Bose–Hubbard model on the zigzag chain at fixed chemical potential: moment bootstrap

Each site of the infinite zigzag chain (short bonds join i to i + 1, and long bonds i to i + 2) holds any number of bosons, n = b†b. A site has 2 short bonds and 2 long bonds.
H = −Σ_short (b_i†b_j + h.c.) − ½ Σ_long (b_i†b_j + h.c.) + (3/2) Σ n_i(n_i − 1) − ½ Σ n_i.
Bound e, the lowest energy per site over all particle numbers.

Bounds and proved ranges are rounded outwards (lower ends down, upper ends up). Gaps come from the rounded bounds.

For a first lower bound, dropping (b_i − b_j)†(b_i − b_j) ≥ 0 from every bond leaves (3/2)n(n − 1) − (7/2)n on each site. For n = 0, 1, 2, … this convex function starts 0, −7/2, −4, −3/2, 4, so e ≥ −4.

Trial states give the upper bounds −2.6200 from a mean-field product with ⟨n⟩ = 1.42 and |⟨b⟩| = 1.14; −2.6767 from a product of clusters of 4 sites; −2.7198, −2.7387, −2.7405 and −2.7409 from matrix-product states of bond dimension 2, 4, 8 and 12.

The bootstrap works with the moments of a large periodic lattice's ground state, which stays a ground state when averaged over the space group, complex conjugation and the global phase. Let 1 be a neighbour of site 0 across a short bond and 2 be a neighbour across a long bond, and average over the choices. Then
e = −½⟨n⟩ + (3/2)⟨b†²b²⟩ − 2⟨b₀†b₁⟩ − ⟨b₀†b₂⟩.
Minimizing this under constraints that the ground state obeys gives a lower bound. For any operators O, the matrix ⟨O†O′⟩ is positive (positivity), and ⟨[H, O]⟩ = 0 (stationarity). As no O can lower the energy, the matrix G(O, O′) = ½⟨O†[H, O′] + O′†[H, O]⟩ is positive too (stability). For example,
G(b, b) = ½⟨n⟩ − 3⟨b†²b²⟩ + 2⟨b₀†b₁⟩ + ⟨b₀†b₂⟩
G(b†, b†) = −1/2 + (11/2)⟨n⟩ + 3⟨b†²b²⟩ − 2⟨b₀†b₁⟩ − ⟨b₀†b₂⟩
G(n, n) = 2⟨b₀†b₁⟩ + ⟨b₀†b₂⟩
G(b², b²) = −2⟨b†²b²⟩ − 6⟨b†³b³⟩ + 4⟨b₀†²b₀b₁⟩ + 2⟨b₀†²b₀b₂⟩
G(b†b², b†b²) = −(5/2)⟨b†²b²⟩ − (17/2)⟨b†³b³⟩ − 3⟨b†⁴b⁴⟩ + 4⟨b₀†²b₀b₁⟩ + 2⟨b₀†²b₀b₂⟩ + 2⟨b₀†³b₀²b₁⟩ + ⟨b₀†³b₀²b₂⟩
G(b†², b†²) = 4 + 44⟨n⟩ + 38⟨b†²b²⟩ + 6⟨b†³b³⟩ − 8⟨b₀†b₁⟩ − 4⟨b₀†b₂⟩ − 4⟨b₀†²b₀b₁⟩ − 2⟨b₀†²b₀b₂⟩
G(b, b†b²) = −(5/2)⟨b†²b²⟩ − 3⟨b†³b³⟩ + 2⟨b₀†²b₀b₁⟩ + ⟨b₀†²b₀b₂⟩

The first rung is positivity for the operators 1, b₀², b₀³, and b, b† and n on site 0 and its 4 neighbours. Later rungs add stationarity and stability, which grow with the moments in use, and these groups of operators with their adjoints (not counting any that the first rung has):
hops (8 operators): b_i†b_j, n_j on bonds at site 0
far (48 operators): b within seven steps
two-step (20 operators): b_i†b_k for two-step paths that contain site 0, other than the hops
cubics (42 operators): b_i, n_i b_i, n_i b_j, b_i†b_j² on the hops' bonds
pairs (17 operators): b_i², b_i b_j there
quartics (25 operators): b_i†²b_i², b_i†²b_i b_j, n_i n_j there
integers: ⟨O†(n₀ − m)(n₀ − m − 1)O′⟩ is positive, for m = 0…3 and O of degree 2 or less
Each dual certificate is checked in interval arithmetic. Its residual is controlled by a priori bounds ⟨b†ᵏbᵏ⟩ ≤ 2.2, 2.6, 3.5, 5.5, … for k = 1, 2, …, which follow from G(bᵏ, bᵏ) ≥ 0.

Each row keeps the earlier constraints. Where there was a choice, the first column shows the gap that each candidate would leave, and the best was taken. Gaps to −2.7409 are relative to the size of the best trial state's hopping energy, which is 3.97.
gap if added | added | moments | largest matrix | e ≥ | gap | seconds (other candidates excluded)
– | first rung | 11 | 6 | −4.1667 | 36% | 0.01
– | stationarity and stability | 17 | 6 | −4.1667 | 36% | 0.02
hops 5.7%, far 36%, two-step 6.6%, cubics 6.7%, pairs 36%, quartics 28%, integers 32% | hops | 84 | 14 | −2.9664 | 5.7% | 0.04
far 5.7%, two-step 4.1%, cubics 3.4%, pairs 4.0%, quartics 2.9%, integers 5.7% | quartics | 221 | 39 | −2.8565 | 2.9% | 0.1
far 2.9%, two-step 1.7%, cubics 2.6%, pairs 2.9%, integers 2.8% | two-step | 407 | 59 | −2.8098 | 1.7% | 0.3
far 1.6%, cubics 1.5%, pairs 1.7%, integers 1.7% | cubics | 589 | 59 | −2.8010 | 1.5% | 0.7
far 0.86%, pairs 1.5%, integers 1.5% | far | 1170 | 59 | −2.7749 | 0.86% | 4
pairs 0.86%, integers 0.85% | integers | 1191 | 59 | −2.7748 | 0.85% | 5
– | pairs | 1191 | 59 | −2.7746 | 0.85% | 5
The last rung has 175 stationarity equations. Its gap is 2.6% without stability, 1.7% without quartics, 1.6% without cubics, 1.5% without far, 1.4% without two-step, 1.1% without hops, 0.91% without stationarity, 0.86% without integers and still 0.85% without pairs.

Some optimal moments of the first and last rungs follow. They are uncertified, and quantities at an optimum use their unrounded values. Extremizing a moment on the last rung, with the energy held below the best trial state's, proves a range for it. A dash marks a first-rung moment that isn't in e, or a range that wasn't calculated.
moment | first rung | last rung | proved range
⟨n⟩ | 1.67 | 1.44 | 1.36 to 1.52
⟨b†²b²⟩ | 1.11 | 1.29 | 1.13 to 1.46
⟨b₀†b₁⟩ | 1.67 | 1.34 | 1.26 to 1.41
⟨b₀†b₂⟩ | 1.667 | 1.305 | –
⟨n₀n₁⟩ | – | 1.925 | –
⟨b†³b³⟩ | – | 0.665 | –
At the last optimum, G(b, b†b²)² ≤ G(b, b) G(b†b², b†b²) reads 0.751² ≤ 0.847 × 2.38. The density is strictly between 1 and 2, which excludes a Mott insulator of integer filling. Maximizing e under the same constraints, with no trial state, gives e ≤ −0.9413. In all, −2.7746 ≤ e ≤ −2.7409. Fitted to the last rung's moments, the operator A ≈ b₀ + 0.41n₀b₀ − 0.64 Σ_short b_j + 0.087 Σ_long b_j + 0.021n₀ Σ_short b_j − 0.0015n₀ Σ_long b_j − 0.22 Σ_short n_j b_j + 0.045 Σ_long n_j b_j has ⟨A†A⟩ = 0.00071 before rounding, against 1.4 for its first term alone, so its square is a nearly tight constraint.

With stationarity, stability, hops, quartics and two-step added, at other chemical potentials:
coefficient of Σ n | e ≥ | trial state's e | ⟨n⟩
1 | −1.039 | −0.985 | 0.70 to 1.02
1/4 | −1.823 | −1.761 | 0.96 to 1.29
−5/4 | −3.997 | −3.918 | 1.50 to 1.83
−2 | −5.380 | −5.294 | 1.76 to 2.09